Certifying the spin gap of a C₉H₇ cation with one triangle and one pentagon in the Hubbard model

The neutral parent is C₉H₇, with the SMILES [CH2]C(=C)C1=C2C=CC=C21. Its nine carbons, numbered in that order, have one π orbital each, and the 10 bonds are 1–2–3, 4–5–6–7–8–9, 2–4, 4–9 and 5–9. The Hamiltonian is H = −t Σ hᵢⱼ + U Σ nᵢ↑nᵢ↓, where hᵢⱼ = Σσ (c†ᵢσ cⱼσ + h.c.) hops along a bond. Here t = 1 and U = 2, so energies are in units of t.

For eight π electrons in this finite lattice model, E(S) is the lowest energy with total spin S. Which spin lies lowest, and by how much?

Bounds are rounded outwards (lower ones down, upper ones up). Gaps and ratios come from the rounded numbers.

The Hückel levels are −2.562, −1.618, −1, −0.618, 0, 0.618, 1.562, 1.618 and 2, so eight free electrons close a shell below a gap of 0.618. Atom by atom, the frontier orbitals are (0, 0, 0, 0, 0.37, 0.60, 0, −0.60, −0.37) at −0.618 and (0.71, 0, −0.71, 0, 0, 0, 0, 0, 0) at 0. The table has the first four of the five possible spins.

S | multiplets | free electrons | E(S) ≤ (Lanczos vector)
0 | 5,292 | −11.60 | −8.3455
1 | 7,560 | −10.98 | −8.3392
2 | 2,700 | −9.36 | −7.1696
3 | 315 | −6.18 | −5.0450

The trial states suggest Δ = E(1) − E(0) ≈ 0.0063, but a positive lower bound on Δ needs a lower bound on E(1) above −8.3455. We minimize ⟨H⟩ over moments for which ⟨A†B⟩ is a positive semidefinite matrix, and verify the dual solution in interval arithmetic. The sector enters as ⟨A†Z⟩ = 0 for Z = Σnᵢ − 8 and the total Sᶻ − S and S⁺, which annihilate a multiplet's top state. Moments are averaged over the four permutations of the atoms that preserve H. Rung 0 draws A and B from 1, cᵢσ, nᵢ, nᵢ↑nᵢ↓, cᵢ↑cᵢ↓ and the spins Sᵢ, and each later rung adds a family, all together with adjoints, spin-rotated images and i ↔ j.

rung | added | moments | seconds | E(0) ≥ | E(1) ≥ | Δ ≥ | Δ ≤
0 | – | 142 and 256 | 0.2 | −11.3632 | −10.9762 | −2.6307 | 3.0240
1 | nᵢ↓cᵢ↑ on the 9 atoms | 196 and 364 | 0.3 | −9.0269 | −8.6966 | −0.3511 | 0.6877
2 | Sᶻᵢcⱼ↑ + S⁻ᵢcⱼ↓ on the 10 bonds | 387 and 767 | 0.9 | −8.6377 | −8.4760 | −0.1305 | 0.2985
3 | Sᶻᵢcₖ↑ + S⁻ᵢcₖ↓ on the 12 pairs i, k two bonds apart | 736 and 1571 | 5.5 | −8.5037 | −8.4207 | −0.0752 | 0.1645
4 | nᵢcⱼ↑ on the 10 bonds | 1112 and 2361 | 17 | −8.4888 | −8.4016 | −0.0561 | 0.1496
5 | c†ᵢσ cⱼσ′ and cᵢσ cⱼσ′ on the 10 bonds | 1261 and 2764 | 23 | −8.4852 | −8.3999 | −0.0544 | 0.1460
6 | c†ⱼ↓cᵢ↑cᵢ↓ on the 10 bonds | 1711 and 3693 | 42 | −8.4397 | −8.3768 | −0.0313 | 0.1005

No rung proves Δ > 0: the last leaves 0.0376 between the bounds on E(1), which is 6.0 times the expected gap. The differences of each rung's two lower bounds, 0.3303, 0.1617, 0.0830, 0.0872, 0.0853 and 0.0629 from rung 1 on, are only estimates. At rung 3, a rotation-invariant mixture with only ⟨S²⟩ ≥ 2 has 736 moments and gives E(1) ≥ −8.5045, a loss of 0.0838. Keeping Sᶻ = 1 but dropping the condition on S⁺ gives −8.4213, a loss of 0.0006.

Some uncertified moments at rung 6, beside the symmetry-averaged trial states', are:

moment | S = 0, optimum | S = 0, trial | S = 1, optimum | S = 1, trial
⟨Sᶻ₁⟩ | 0.000 | 0.000 | 0.288 | 0.287
⟨Sᶻ₂⟩ | 0.000 | 0.000 | −0.057 | −0.062
⟨Sᶻ₄⟩ | 0.000 | 0.000 | 0.002 | −0.006
⟨Sᶻ₅⟩ | 0.000 | 0.000 | 0.058 | 0.060
⟨Sᶻ₆⟩ | 0.000 | 0.000 | 0.208 | 0.219
⟨Sᶻ₇⟩ | 0.000 | 0.000 | −0.052 | −0.064
⟨h₁₂⟩ | 1.196 | 1.205 | 1.191 | 1.208
⟨h₂₄⟩ | 0.761 | 0.733 | 0.759 | 0.723
⟨h₄₅⟩ | 1.124 | 1.141 | 1.125 | 1.145
⟨h₅₆⟩ | 0.882 | 0.731 | 0.759 | 0.731
⟨h₅₉⟩ | 0.902 | 1.048 | 1.034 | 1.058
⟨h₆₇⟩ | 1.230 | 1.253 | 1.231 | 1.247
electrons per orbital at −1.000 | 1.852 | 1.913 | 1.869 | 1.912
electrons per orbital at −0.618 | 1.239 | 0.998 | 1.019 | 0.997
electrons per orbital at 0.000 | 0.803 | 1.000 | 0.996 | 1.000
electrons per orbital at 0.618 | 0.085 | 0.072 | 0.093 | 0.073

For other values of U the first rungs give these lower bounds on Δ.

U | E(0) ≤ | E(1) ≤ | difference | rung 1 | rung 2 | rung 3 | rung 4
1 | −9.800 | −9.520 | 0.280 | 0.164 | 0.233 | 0.255 | 0.261
4 | −6.684 | −6.677 | 0.007 | −0.795 | −0.315 | −0.209 | −0.155
8 | −5.021 | −5.017 | 0.004 | −1.165 | −0.492 | −0.349 | −0.238
16 | −3.866 | −3.863 | 0.003 | −1.257 | −0.548 | −0.395 | −0.237